Two-sided bounds on the π ionization energies of benzothiophene

Benzothiophene, C₈H₆S, has the SMILES c1ccc2sccc2c1, whose order numbers its heavy atoms. It is held planar, with these (y, z) in Å: C1 (0.50, −2.00), C2 (−0.90, −1.98), C3 (−1.60, −0.78), C4 (−0.89, 0.42), S5 (−1.50, 2.02), C6 (0.07, 2.69), C7 (1.06, 1.76), C8 (0.53, 0.42), C9 (1.22, −0.81). Hydrogens lie on the outer bisectors, with C–H = 1.09 Å. Ĥ is the Coulomb Hamiltonian of 8 of its 10 valence π electrons (62 electrons in all are frozen) in 8 orbitals: π₂² π₃² π₄² π₅² of Hartree–Fock (RHF) in 6-31G, and the 4 virtual π combinations closest to the STO-3G space. Its rounded integrals define a finite-basis problem, not the continuum one. Energies are in eV, with totals counted from E(RHF) = −703.791 Eh. The Fock levels are π₂ −12.48, π₃ −10.61 (19% each on C7 and S5), π₄ −8.70 (22% each on C1 and C4), π₅ −8.07, π₆ 5.00 (25% on C6), π₇ 6.18 (29% each on C1 and C4), π₈ 8.50 (33% on C7) and π₉ 12.54 (21% on C8). Percentages are uncertified weights of orbitals on atoms and, below, of vectors in excitations i → a of the RHF determinant (only the largest are listed).

ψ is the lowest of 1764 ¹A′ states (in Cs). Bound the vertical ionization energies I₁ ≤ I₂ ≤ …, counted within each symmetry, to ²A″ states of C₈H₆S⁺ in the same orbitals, with trial spaces of up to n + 1 holes and n particles (1h, 2h1p, …) and sharp floors under higher levels. Bounds are rounded outwards. Widths are taken from the printed bounds; other table entries, intermediate steps and diagnostics use unrounded values.

As exceptions, the intervals for I + ε and comparisons between bounds come from the printed numbers. In the tables, the Ritz value θ₁ is an upper bound, and so is rounded up.

A converged Temple bound fixes ψ's energy at −1.9530. Counted from there, Ritz values θ_j are upper bounds on I_j. Let W be the Gram matrix of their residuals, with W₁₁ = σ₁². Let β_m be level m + 1, rounded down after an untimed diagonalization and proved by a Cholesky factorization, so that I_(m+1) ≥ β_m. If θ_m < β_m, the eigenvalues of the m×m matrix θ_j δ_jk − W_jk/√((β_m − θ_j)(β_m − θ_k)) are lower bounds on I₁ to I_m (Lehmann; Temple for m = 1).

²A″ has 2352 states, beginning with 88% π₅ hole, 88% π₄ hole, 86% π₃ hole and 74% π₂ hole, and β₁ = 8.70, β₂ = 10.43 and β₃ = 11.59. The bare π₅ hole has θ = 8.069 + 1.953, and 23% of its variance is from 2h1p terms; its largest part is 6.1% π₄² π₅ → π₇². At 3h2p, θ₁ = 8.210, θ₂ = 8.814, W₁₁ = 3.943, W₂₂ = 3.861 and |W₁₂| = 0.3432. Temple gives I₁ ≥ 8.210 − 3.943/(8.70 − 8.210) > 0.15. For m = 2 the diagonal is 8.210 − 3.943/2.220 = 6.43 and 8.814 − 3.861/1.616 = 6.42, and the coupling 0.3432/√(2.220×1.616) = 0.181, so I₁ ≥ 6.24 and I₂ ≥ 6.61.
space | size | ms | θ₁ | σ₁ | I₁ ≥ (m = 1) | I₁ ≥ (m = 2) | I₁ ≥ (m = 3) | I₂ without β₁ | I₃ without β₂
1h | 4 | 11 | 10.03 | 6.17 | – | – | – | ≤ 10.66 | ≤ 12.57
2h1p | 68 | 10 | 9.38 | 5.32 | – | −64.19 | – | [−17.38, 10.04] | ≤ 11.86
3h2p | 412 | 18 | 8.22 | 1.99 | 0.15 | 6.24 | 6.18 | [7.18, 8.82] | [7.46, 10.56]
4h3p | 1176 | 160 | 8.15 | 1.29 | 5.17 | 7.35 | 7.58 | [8.14, 8.75] | [8.77, 10.49]
5h4p | 1940 | 750 | 8.105 | 0.270 | 7.981 | 8.073 | 8.083 | [8.680, 8.708] | [10.368, 10.435]
6h5p | 2284 | 1100 | 8.1036 | 0.123 | 8.0780 | 8.0970 | 8.0992 | [8.7002, 8.7060] | [10.415, 10.434]
At 6h5p, m = 3 is 5.8 times as tight as Temple.

The best bounds, including those from β, compare with Koopmans' theorem (ε is the Fock level, as rounded) as follows, for the distinct tabulated levels enclosed to within 2 eV:
state | largest part | I | width/I | Koopmans' −ε | I + ε
1 ²A″ | 88% π₅ hole | [8.0992, 8.1036] | 0.054% | 8.07 | [0.0292, 0.0336]
2 ²A″ | 88% π₄ hole | [8.7002, 8.7060] | 0.067% | 8.70 | [0.0002, 0.0060]
3 ²A″ | 86% π₃ hole | [10.43, 10.434] | 0.038% | 10.61 | [−0.180, −0.176]